Anticommuting sets for ten Majorana fermions with eleven couplings

The γᵢ are Hermitian, with γᵢγⱼ + γⱼγᵢ = 2δᵢⱼ, and act on 32 states, of both fermion parities. A string is a Hermitian product such as iγ₁γ₂, and squares to 1. Enclose the lowest eigenvalue E₀ of
  (a) H = −iγ₁γ₄ + 2iγ₁γ₁₀ − 2iγ₆γ₁₀ + 2γ₁γ₂γ₄γ₈ + γ₁γ₂γ₆γ₁₀ + 3γ₁γ₃γ₈γ₉ − 3γ₂γ₃γ₅γ₈ − 3γ₂γ₃γ₇γ₈ − 2γ₂γ₇γ₈γ₁₀ − 3γ₂γ₇γ₉γ₁₀ − 2γ₅γ₆γ₈γ₉
  (b) H = iγ₁γ₄ + iγ₁γ₁₀ − iγ₆γ₁₀ + γ₁γ₂γ₄γ₈ + γ₁γ₂γ₆γ₁₀ − γ₁γ₃γ₈γ₉ + γ₂γ₃γ₅γ₈ + γ₂γ₃γ₇γ₈ − γ₂γ₇γ₈γ₁₀ − γ₂γ₇γ₉γ₁₀ + γ₅γ₆γ₈γ₉

Bounds are rounded outwards (lower ones down, upper ones up). Percentages come from the rounded numbers as printed.

(a) Giving each term its own lowest eigenvalue, E₀ ≥ −24. These terms anticommute:
  iγ₁γ₄ with iγ₁γ₁₀, γ₁γ₂γ₆γ₁₀, γ₁γ₃γ₈γ₉
  iγ₁γ₁₀ with iγ₆γ₁₀, γ₁γ₂γ₄γ₈, γ₁γ₃γ₈γ₉, γ₂γ₇γ₈γ₁₀, γ₂γ₇γ₉γ₁₀
  iγ₆γ₁₀ with γ₂γ₇γ₈γ₁₀, γ₂γ₇γ₉γ₁₀, γ₅γ₆γ₈γ₉
  γ₁γ₂γ₄γ₈ with γ₂γ₇γ₉γ₁₀, γ₅γ₆γ₈γ₉
  γ₁γ₂γ₆γ₁₀ with γ₁γ₃γ₈γ₉, γ₂γ₃γ₅γ₈, γ₂γ₃γ₇γ₈, γ₅γ₆γ₈γ₉
  γ₁γ₃γ₈γ₉ with γ₂γ₇γ₈γ₁₀, γ₂γ₇γ₉γ₁₀
  γ₂γ₃γ₅γ₈ with γ₂γ₃γ₇γ₈, γ₂γ₇γ₉γ₁₀
  γ₂γ₃γ₇γ₈ with γ₂γ₇γ₈γ₁₀, γ₅γ₆γ₈γ₉
  γ₂γ₇γ₈γ₁₀ with γ₂γ₇γ₉γ₁₀, γ₅γ₆γ₈γ₉
  γ₂γ₇γ₉γ₁₀ with γ₅γ₆γ₈γ₉
A sum Σ aP of mutually anticommuting strings squares to Σ a², so it is at least −√(Σ a²). Splitting the terms into such groups,
  −iγ₁γ₄ + 3γ₁γ₃γ₈γ₉ + 2iγ₁γ₁₀ ≥ −√(1 + 9 + 4) = −√14
  −3γ₂γ₃γ₅γ₈ − 3γ₂γ₃γ₇γ₈ + γ₁γ₂γ₆γ₁₀ ≥ −√(9 + 9 + 1) = −√19
  −2γ₅γ₆γ₈γ₉ − 2iγ₆γ₁₀ − 2γ₂γ₇γ₈γ₁₀ − 3γ₂γ₇γ₉γ₁₀ ≥ −√(4 + 4 + 4 + 9) = −√21
  2γ₁γ₂γ₄γ₈ ≥ −2
and E₀ ≥ −2 − √14 − √19 − √21 ≥ −14.6832.

Putting a = ⟨P⟩ gives Σ⟨P⟩² ≤ 1 on any such set. These inequalities can be added with weights, even where the sets overlap. The weighted sets
  3 × {iγ₁γ₄, iγ₁γ₁₀, γ₁γ₃γ₈γ₉}
  7 × {γ₁γ₂γ₆γ₁₀, γ₂γ₃γ₅γ₈, γ₂γ₃γ₇γ₈}
  4 × {γ₁γ₂γ₄γ₈, γ₂γ₇γ₉γ₁₀, γ₅γ₆γ₈γ₉}
  4 × {iγ₁γ₁₀, γ₁γ₃γ₈γ₉, γ₂γ₇γ₈γ₁₀, γ₂γ₇γ₉γ₁₀}
  1 × {iγ₁γ₁₀, iγ₆γ₁₀, γ₂γ₇γ₈γ₁₀, γ₂γ₇γ₉γ₁₀}
  4 × {iγ₆γ₁₀, γ₂γ₇γ₈γ₁₀, γ₂γ₇γ₉γ₁₀, γ₅γ₆γ₈γ₉}
add up to 3⟨iγ₁γ₄⟩² + 8⟨iγ₁γ₁₀⟩² + 5⟨iγ₆γ₁₀⟩² + 4⟨γ₁γ₂γ₄γ₈⟩² + 7⟨γ₁γ₂γ₆γ₁₀⟩² + 7⟨γ₁γ₃γ₈γ₉⟩² + 7⟨γ₂γ₃γ₅γ₈⟩² + 7⟨γ₂γ₃γ₇γ₈⟩² + 9⟨γ₂γ₇γ₈γ₁₀⟩² + 13⟨γ₂γ₇γ₉γ₁₀⟩² + 8⟨γ₅γ₆γ₈γ₉⟩² ≤ 23. By Cauchy–Schwarz, with each squared coupling divided by its coefficient in that sum,
  ⟨H⟩² ≤ 23·(1/3 + 4/8 + 4/5 + 4/4 + 1/7 + 9/7 + 9/7 + 9/7 + 4/9 + 9/13 + 4/8) = 111274/585,
so E₀ ≥ −13.7918.

For an upper bound, start from the uniform mixture with γ₁γ₂γ₄γ₈ = γ₁γ₃γ₈γ₉ = −1, γ₂γ₃γ₅γ₈ = iγ₆γ₁₀ = 1. With c = cos θ and s = sin θ, U = exp(iθG/2) has U†PU = cP + i·sPG if P anticommutes with G. Apply U in turn for
  G = iγ₅γ₇, c₁ = 21/29, s₁ = 20/29
  G = γ₂γ₆γ₇γ₉, c₂ = 24/25, s₂ = −7/25
  G = iγ₁γ₂γ₄γ₅γ₆γ₉, c₃ = 24/25, s₃ = −7/25
  G = γ₃γ₈γ₉γ₁₀, c₄ = 24/25, s₄ = 7/25
Only products of the fixed strings have nonzero means in the starting state, so ⟨iγ₁γ₄⟩ = ⟨γ₁γ₂γ₆γ₁₀⟩ = ⟨γ₂γ₇γ₈γ₁₀⟩ = 0, ⟨iγ₁γ₁₀⟩ = −c₂s₄ = −168/625, ⟨iγ₆γ₁₀⟩ = c₂c₃c₄ = 13824/15625, ⟨γ₁γ₂γ₄γ₈⟩ = −c₂c₃c₄ = −13824/15625, ⟨γ₁γ₃γ₈γ₉⟩ = −c₂c₄ = −576/625, ⟨γ₂γ₃γ₅γ₈⟩ = c₁c₂ = 504/725, ⟨γ₂γ₃γ₇γ₈⟩ = s₁c₃ = 96/145, ⟨γ₂γ₇γ₉γ₁₀⟩ = −s₂ = 7/25, ⟨γ₅γ₆γ₈γ₉⟩ = −c₂s₃ = 168/625. This gives ⟨H⟩ = 2·(−168/625) − 2·(13824/15625) + 2·(−13824/15625) + 3·(−576/625) − 3·(504/725) − 3·(96/145) − 3·(7/25) − 2·(168/625) ≤ −12.2906.

Hence −13.7918 ≤ E₀ ≤ −12.2906, a gap of 12% of the trial energy's depth below the spectrum's mean (at 0). Numerically (uncertified) E₀ ≈ −13.0740, so the upper bound has 52% of the slack. In the numerical ground state the sets have Σ⟨P⟩² ≈ 0.86, 0.96, 0.92, 0.87, 0.84, 0.92. Equality in the bound would need, among other things, ⟨iγ₁γ₁₀⟩ ≈ −0.42, ⟨γ₂γ₃γ₇γ₈⟩ ≈ 0.71 and ⟨γ₂γ₇γ₈γ₁₀⟩ ≈ 0.37, where that state has −0.27, 0.64 and 0.27.

(b) Term by term, E₀ ≥ −11. Grouping the terms,
  iγ₁γ₄ − γ₁γ₃γ₈γ₉ + iγ₁γ₁₀ ≥ −√(1 + 1 + 1) = −√3
  γ₂γ₃γ₅γ₈ + γ₂γ₃γ₇γ₈ + γ₁γ₂γ₆γ₁₀ ≥ −√(1 + 1 + 1) = −√3
  γ₅γ₆γ₈γ₉ − iγ₆γ₁₀ − γ₂γ₇γ₈γ₁₀ − γ₂γ₇γ₉γ₁₀ ≥ −√(1 + 1 + 1 + 1) = −2
  γ₁γ₂γ₄γ₈ ≥ −1
and E₀ ≥ −3 − 2√3 ≥ −6.4642.

The weighted sets
  3 × {iγ₁γ₄, iγ₁γ₁₀, γ₁γ₃γ₈γ₉}
  1 × {iγ₁γ₄, γ₁γ₂γ₆γ₁₀, γ₁γ₃γ₈γ₉}
  4 × {γ₁γ₂γ₆γ₁₀, γ₂γ₃γ₅γ₈, γ₂γ₃γ₇γ₈}
  3 × {γ₁γ₂γ₄γ₈, γ₂γ₇γ₉γ₁₀, γ₅γ₆γ₈γ₉}
  2 × {iγ₁γ₁₀, iγ₆γ₁₀, γ₂γ₇γ₈γ₁₀, γ₂γ₇γ₉γ₁₀}
  2 × {iγ₆γ₁₀, γ₂γ₇γ₈γ₁₀, γ₂γ₇γ₉γ₁₀, γ₅γ₆γ₈γ₉}
add up to 4⟨iγ₁γ₄⟩² + 5⟨iγ₁γ₁₀⟩² + 4⟨iγ₆γ₁₀⟩² + 3⟨γ₁γ₂γ₄γ₈⟩² + 5⟨γ₁γ₂γ₆γ₁₀⟩² + 4⟨γ₁γ₃γ₈γ₉⟩² + 4⟨γ₂γ₃γ₅γ₈⟩² + 4⟨γ₂γ₃γ₇γ₈⟩² + 4⟨γ₂γ₇γ₈γ₁₀⟩² + 7⟨γ₂γ₇γ₉γ₁₀⟩² + 5⟨γ₅γ₆γ₈γ₉⟩² ≤ 15. By Cauchy–Schwarz,
  ⟨H⟩² ≤ 15·(1/4 + 1/5 + 1/4 + 1/3 + 1/5 + 1/4 + 1/4 + 1/4 + 1/4 + 1/7 + 1/5) = 541/14,
so E₀ ≥ −6.2164.

For an upper bound, start from the uniform mixture with iγ₁γ₄ = −1, iγ₃γ₇ = iγ₂γ₈ = iγ₆γ₁₀ = 1. Apply U in turn for
  G = iγ₅γ₇, c₁ = 21/29, s₁ = −20/29
  G = γ₃γ₄γ₈γ₉, c₂ = 21/29, s₂ = 20/29
  G = γ₂γ₆γ₇γ₈, c₃ = 12/13, s₃ = −5/13
  G = γ₅γ₈γ₉γ₁₀, c₄ = 12/13, s₄ = −5/13
Then ⟨iγ₁γ₄⟩ = −c₂ = −21/29, ⟨iγ₁γ₁₀⟩ = ⟨γ₁γ₂γ₆γ₁₀⟩ = ⟨γ₂γ₇γ₉γ₁₀⟩ = 0, ⟨iγ₆γ₁₀⟩ = c₃c₄ = 144/169, ⟨γ₁γ₂γ₄γ₈⟩ = −c₄ = −12/13, ⟨γ₁γ₃γ₈γ₉⟩ = s₂c₃ = 240/377, ⟨γ₂γ₃γ₅γ₈⟩ = s₁ = −20/29, ⟨γ₂γ₃γ₇γ₈⟩ = −c₁c₃c₄ = −3024/4901, ⟨γ₂γ₇γ₈γ₁₀⟩ = −s₃ = 5/13, ⟨γ₅γ₆γ₈γ₉⟩ = c₃s₄ = −60/169. This gives ⟨H⟩ = −21/29 − 144/169 − 12/13 − 240/377 − 20/29 − 3024/4901 − 5/13 − 60/169 ≤ −5.1822.

Hence −6.2164 ≤ E₀ ≤ −5.1822, a gap of 20% of the trial energy's depth below the spectrum's mean (at 0). Numerically E₀ ≈ −5.7844, so the upper bound has 58% of the slack. In the ground state the sets have Σ⟨P⟩² ≈ 0.84, 0.88, 0.96, 0.93, 0.85, 0.93. Equality in the bound would need, among other things, ⟨γ₂γ₇γ₈γ₁₀⟩ ≈ 0.60, ⟨iγ₁γ₁₀⟩ ≈ −0.48 and ⟨γ₁γ₂γ₆γ₁₀⟩ ≈ −0.48, where that state has 0.37, −0.29 and −0.36.